A Delsarte–Yudin test of the harmonic frame {0, 1, 2, 5, 8} modulo 12 as a ground state of exp(−4r²) on ℂP⁴

N = 12 pure states of a system with 5 levels act as classical particles. Unit vectors x and y have the distance r = √(1 − |⟨x,y⟩|²). The energy E sums exp(−4r²) over all 66 pairs, and E₀ is its minimum. The candidate is the states with amplitudes ω^(ja)/√5, where ω = exp(2πi/12), a runs over 0, 1, 2, 5, 8, and j = 0, …, 11.

Bounds are rounded outwards (lower ones down, upper ones up). Unlike other decimals, differences from a bound (also as percentages) use its printed value, and shares of the slack are rounded so that they add up.

Among the a, the differences 1, 2, …, 6 modulo 12 occur 2, 1, 2, 2, 2, 2 times. So |Σ ω^(ja)|² = 2, 4, 5, 4, 2, 1 for j = 1, …, 6, and dividing by 25 gives the squared overlaps.

With t = |⟨x,y⟩|², a pair has f(t) = exp(4t − 4). The zonal polynomials of ℂP⁴ are P₁ = (5t − 1)/4, P₂ = (21t² − 12t + 1)/10, P₃ = (84t³ − 84t² + 21t − 1)/20, … Decimals are calculated from unrounded values, and then rounded.
t | partners n | f | P₁ | P₂ | P₃
1/25 | 1 | 0.0214936 | −1/5 | 173/3125 | −1129/78125
2/25 | 4 | 0.025223 | −3/20 | 109/6250 | 2897/312500
4/25 | 4 | 0.0347353 | −1/20 | −239/6250 | 8651/312500
1/5 | 2 | 0.0407622 | 0 | −7/125 | 16/625
So E/N = ½ Σ n f = 0.17143. The candidate's structure factors S_k = 1 + Σ n P_k are S₁ = 0, S₂ = 2688/3125, S₃ = 92544/78125, so it's a 1-design. Any configuration's S_k are sums of squares, and for h = Σ c_k P_k,
2E/N = 12c₀ − h(1) + Σ n (f − h) + Σ_(k≥1) c_k S_k.
A bound needs h ≤ f and c₁, c₂, … ≥ 0.

Interpolating f at its own 1/25, 1/25, 2/25, 2/25, 4/25, 4/25, 1/5, 1/5 gives Newton coefficients 0.0214936, 0.0859744, 0.181498, 0.248519, 0.269745, 0.227678, 0.161434, 0.0965643, and h = 0.0530849 + 0.230356 P₁ + 0.318047 P₂ + 0.229185 P₃ + 0.103962 P₄ + 0.0315971 P₅ + 0.00614899 P₆ + 0.000595831 P₇. It proves E₀/N ≥ −0.1680, and misses the candidate by (c₂S₂ + c₃S₃ + c₄S₄ + c₅S₅ + c₆S₆ + c₇S₇)/2 ≈ 0.339.

With S₁ = 0 the 11 partners have the mean t = 7/55, so Jensen's inequality suggests a tangent there. At t = 7/55, f = 0.0304732 and f′ = 0.121893, so the tangent is h = 0.0393381 + 0.0975141 P₁. The slack f − h = (t − 7/55)² f⁽²⁾(ξ)/2 is nonnegative, like every derivative of f. Hence E₀/N ≥ (12c₀ − h(1))/2 ≈ (12 × 0.0393381 − 0.136852)/2, and
0.16760 ≤ E₀/N ≤ 0.17143.

These bounds differ by 0.00383, which is 3.2% of the 0.121 saved over random positions. Of the slack, 21.7% comes from t = 1/25, 26.8% from t = 2/25, 14.3% from t = 4/25 and 37.2% from t = 1/5. The candidate is not a ground state: numerical descent reaches a verified E/N ≤ 0.16767, which is below the candidate's E/N by 0.00376, or 98% of the gap. So 0.16760 ≤ E₀/N ≤ 0.16767.